A one-dimensional cluster A₂BC with contact forces

The real line holds two bosons A of mass 2, one particle B of mass 1 and one particle C of mass 1. H = Σpᵢ²/2mᵢ + Σgᵢⱼδ(xᵢ − xⱼ) over six pairs (ħ = 1), where g(AA) = 2, g(AB) = −3, g(AC) = −2 and g(BC) = −2. Is A₂BC stable, and where is the bottom E of its spectrum?

Decimal bounds, including those on the margin of stability, are rounded outwards (lower ones down, upper ones up). Percentages come from the printed bounds.

A pair of reduced mass μ has the cusp exp(−κ|x|), with κ = −μg: κ(AA) = −2 × 1 = −2, κ(AB) = 3 × 2/3 = 2, κ(AC) = 2 × 2/3 = 4/3 and κ(BC) = 2 × 1/2 = 1. So AB is bound at −½ × 2 × 3 = −3, AC is bound at −½ × 4/3 × 2 = −4/3 and BC is bound at −½ × 1 × 2 = −1.

Hall–Post: the internal kinetic energy is the sum of the pairs' relative ones with weights (mᵢ + mⱼ)/6, and each weight divides that pair's energy. Dropping the AA repulsion leaves E ≥ −2 × 3/(1/2) − 2 × (4/3)/(1/2) − 1/(1/3) = −61/3 ≥ −20.3334.

Barta: E is at least the least Hψ/ψ of any positive ψ. The product ψ of the six cusps cancels every δ, and decays in each gap at the rate a = Σκ of the pairs spanning it. With vᵢ = −∂ᵢ ln ψ/mᵢ, the six orderings up to reflection have
ordering | a | v | Hψ/ψ = −Σ½mv² | probability
AABC | 4/3, 20/3, 11/3 | −2/3, −8/3, 3, 11/3 | −4/9 − 64/9 − 9/2 − 121/18 = −169/9 | 105/1607
AACB | 4/3, 20/3, 5 | −2/3, −8/3, 5/3, 5 | −4/9 − 64/9 − 25/18 − 25/2 = −193/9 | 77/1607
ABAC | 4/3, 7/3, 11/3 | −2/3, −1, −2/3, 11/3 | −4/9 − 1/2 − 4/9 − 121/18 = −73/9 | 300/1607
ABCA | 4/3, 7/3, 4/3 | −2/3, −1, 1, 2/3 | −4/9 − 1/2 − 1/2 − 4/9 = −17/9 | 825/1607
ACAB | 4/3, 7/3, 5 | −2/3, −1, −4/3, 5 | −4/9 − 1/2 − 16/9 − 25/2 = −137/9 | 220/1607
BAAC | 5, 7/3, 11/3 | −5, 4/3, −2/3, 11/3 | −25/2 − 16/9 − 4/9 − 121/18 = −193/9 | 80/1607
The least value, in AACB and BAAC, proves E ≥ −193/9 ≥ −21.4445. The probabilities go as 1/Πa, and averaging gives E ≤ −12679/1607 ≤ −7.8898.

The v need not be a gradient. Squaring ∂ᵢ + mᵢvᵢ proves E ≥ −max Σ½mv² whenever the separation speeds of two neighbours, before and after their exchange, add up to at least −2g: −4 for AA, 6 for AB, 4 for AC and 4 for BC. The optimum rounds to this, with v reversed and negated in mirror images.
ordering | v | Σ½mv²
AABC | −0.28, −2.28, 1.99, 3.14 | 12.18665
AACB | −0.17, −2.17, 0.91, 3.76 | 12.22065
ABAC | −2.09, −0.99, 0.74, 3.69 | 12.2138
ABCA | −2.46, −0.79, 1.21, 2.26 | 12.2033
ACAB | −1.6, −0.97, −0.05, 4.28 | 12.19215
BAAC | −3.64, 1.26, −0.74, 2.63 | 12.21845
In BAAC, for instance, BA has 4.9 + 1.1 = 6 with ABAC, AA has 2 × (−2) = −4 and AC has 3.37 + 0.63 = 4 with BACA. Hence E ≥ −12.22065.

For an upper bound, let the rate in a gap depend freely on the two groups that it separates: a = 2.9 for A–ABC, 4.4 for B–A₂C, 3.5 for C–A₂B, 6.1 for A₂–BC and 3.8 for AB–AC.
ordering | probability | v | Σ½mv² | contacts Σga
AABC | 0.1303 | −1.45, −1.6, 2.6, 3.5 | 14.17 | 5.8 − 18.3 − 7 = −19.5
AACB | 0.1037 | −1.45, −1.6, 1.7, 4.4 | 15.79 | 5.8 − 12.2 − 8.8 = −15.2
ABAC | 0.2092 | −1.45, −0.9, 0.15, 3.5 | 8.655 | −8.7 − 11.4 − 7 = −27.1
ABCA | 0.2525 | −1.45, −0.9, 0.9, 1.45 | 5.015 | −8.7 − 7.6 − 5.8 = −22.1
ACAB | 0.1664 | −1.45, −0.9, −0.3, 4.4 | 12.28 | −5.8 − 7.6 − 13.2 = −26.6
BAAC | 0.1379 | −4.4, 0.3, 0.15, 3.5 | 15.92 | −13.2 + 7.6 − 7 = −12.6
The unrounded entries give E ≤ −10.7328, and sums of 3, 8 and 24 such functions, with identical particles told apart and then symmetrized, give −10.8313, −11.1245 and −11.1606 (0.99 s).

Against E ≤ −11.1606, relative gaps are 82% for Hall–Post, 92% for Barta and 9.4% for the unrounded v, whose bound is −12.2060 (10 ms). Dropping the AA repulsion lowers that to −14.275. Uncertified, the optimum's multipliers (and the trial state) give probability 0.174 (0.210) to ABAC, 0.142 (0.207) to ABCA and 0.163 (0.177) to ACAB, the trial state's three likeliest orderings, while ⟨δ⟩ is 0.37 (1.02) for AA, 2.32 (2.20) for AB, 1.85 (1.86) for AC and 1.91 (1.87) for BC.

The same bound on the fragments gives thresholds of at least −6.8883 for A + ABC, at least −6.0510 for C + A₂B, −13/3 for AB + AC, at least −2.6894 for B + A₂C and −1 for A₂ + BC. So A₂BC is stable, by at least 4.2723, or about 38% of |E|.